Anisotropic two-mode Rabi model with a cross-Kerr term: lowest level of a sector

A doublet (σz = ±1, σ₊ = σ₋† = |↑⟩⟨↓|) couples to untruncated oscillators a and b. In units of a's quantum,
H = a†a + 2b†b + 0.25σz + 0.25a†a b†b + 0.2(abσ₊ + a†b†σ₋) + 0.4(a†b†σ₊ + abσ₋).
Enclose the lowest energy E among the states that H connects to |1,0,↑⟩ (one quantum in a, none in b).

Bounds are rounded outwards (lower ones down, upper ones up). Gaps, misses and percentage errors come from the printed numbers.

abσ₋ annihilates |1,0,↑⟩, and a†b†σ₋ and a†b†σ₊ alternately generate |1,0,↑⟩, |2,1,↓⟩, |3,2,↑⟩, |4,3,↓⟩, |5,4,↑⟩, …. In this chain d(n) = ⟨n|H|n⟩ and β(n) = ⟨n−1|H|n⟩², counting sites from 0.
|2j+1,2j,↑⟩: d(2j) = (2j+1) + 2(2j) + 0.25 + 0.25(2j+1)(2j) = j² + 6.5j + 1.25, β(2j) = 0.16(2j+1)(2j).
|2j+2,2j+1,↓⟩: d(2j+1) = (2j+2) + 2(2j+1) − 0.25 + 0.25(2j+2)(2j+1) = j² + 7.5j + 4.25, β(2j+1) = 0.04(2j+2)(2j+1).
Thus d = 1.25, 4.25, 8.75, 12.75, 18.25, 23.25, 29.75, 35.75, … and β = 0, 0.08, 0.96, 0.48, 3.2, 1.2, 6.72, 2.24, ….

For any weight q > 0, a link can lower the energy by at most qψ(n)² + (β/q)ψ(n−1)², by a completed square. So H ≥ diag R, with R(n) = d(n) − q(n) − β(n+1)/q(n+1) and q(0) = 0. The weights q(2j) = 1.25(2j+1) and q(2j+1) = 1.25(2j+2) give, for n ≥ 1,
R(2j) = j² + 6.5j + 1.25 − 1.25(2j+1) − 0.032(2j+1) = j² + 3.936j − 0.032,
R(2j+1) = j² + 7.5j + 4.25 − 1.25(2j+2) − 0.128(2j+2) = j² + 4.744j + 1.494.
So R = 1.218, 1.494, 4.904, 7.238, 11.84, … and E ≥ R(0) = 1.218.

Now keep sites 0 to 3 exact. For the tail, q(2j) = 2(2j+1) and q(2j+1) = 2(2j+2) give, for n ≥ 1,
R(2j) = j² + 6.5j + 1.25 − 2(2j+1) − 0.02(2j+1) = j² + 2.46j − 0.77,
R(2j+1) = j² + 7.5j + 4.25 − 2(2j+2) − 0.08(2j+2) = j² + 3.34j + 0.09.
Beyond site 3, R(n) ≥ R(4) = 8.15 ≥ x = 1.2223, so there the pivots of H − x, eliminated inwards by p(n) = d(n) − x − β(n+1)/p(n+1), are at least q(n). From q(4) = 10, rounding down:
p(3): 11.5277 − 3.2/10 → 11.2077
p(2): 7.5277 − 0.48/11.2077 → 7.4848
p(1): 3.0277 − 0.96/7.4848 → 2.8994
p(0): 0.0277 − 0.08/2.8994 → 0.0001
All are positive, so E ≥ 1.2223. The state ψ = (100, −10, 1) has Σψ² = 10101 and Σdψ² = 12500 + 425 + 8.75 = 12933.75, and the links subtract 2(1000√0.08 + 10√0.96) ≥ 585.2, so ⟨H⟩ ≤ (12933.75 − 585.2)/10101 ≤ 1.2226.

The coupling lowers the level by S = d(0) − E ≈ 0.0276. Each row is a separate certificate, whose pivots keep more digits than the worked ones.
last site kept | lower (pivots) | upper (chain cut there) | gap/S | time
1 | 1.2221 | 1.2236 | 0.054 | 4 ms
2 | 1.2224046 | 1.2224144 | 3.6e-4 | 3 ms
3 | 1.22240743 | 1.22240763 | 7.2e-6 | 3 ms
4 | 1.2224075173 | 1.2224075180 | 2.5e-8 | 3 ms

The bound 1.218 misses by 16% of S, of which 73% is ⟨R⟩ − R(0) and 27% the dropped squares. Uncertified, ⟨a†a⟩ ≈ 1.01, ⟨b†b⟩ ≈ 0.00975 and ⟨σz⟩ ≈ 0.981.

Second-order perturbation theory about site 0 gives 1.25 − 0.08/3 ≈ 1.2233333, which is too high by 3.4% of S. Fourth order adds (0.08/3²)(0.08/3 − 0.96/7.5) ≈ −0.0009007, and the sum, 1.2224326, is too high by 0.091% of S. Without the even links (rotating-wave approximation) the lowest level is in the pair |1,0,↑⟩, |2,1,↓⟩, at 2.75 − √(1.5² + 0.08) ≈ 1.22357, which is too high by 4.2% of S.

With the couplings scaled by λ, new round weights, and the miss and S taken from each row's upper bound:
λ | bound from the least R | E | its miss/S
0.25 | 1.248000 | [1.248329, 1.248330] | 20%
0.5 | 1.24200 | [1.24327, 1.24328] | 19%
1.5 | 1.17800 | [1.18514, 1.18515] | 11%
2 | 1.1100 | [1.1272, 1.1273] | 14%
3 | 0.8500 | [0.9175, 0.9176] | 20%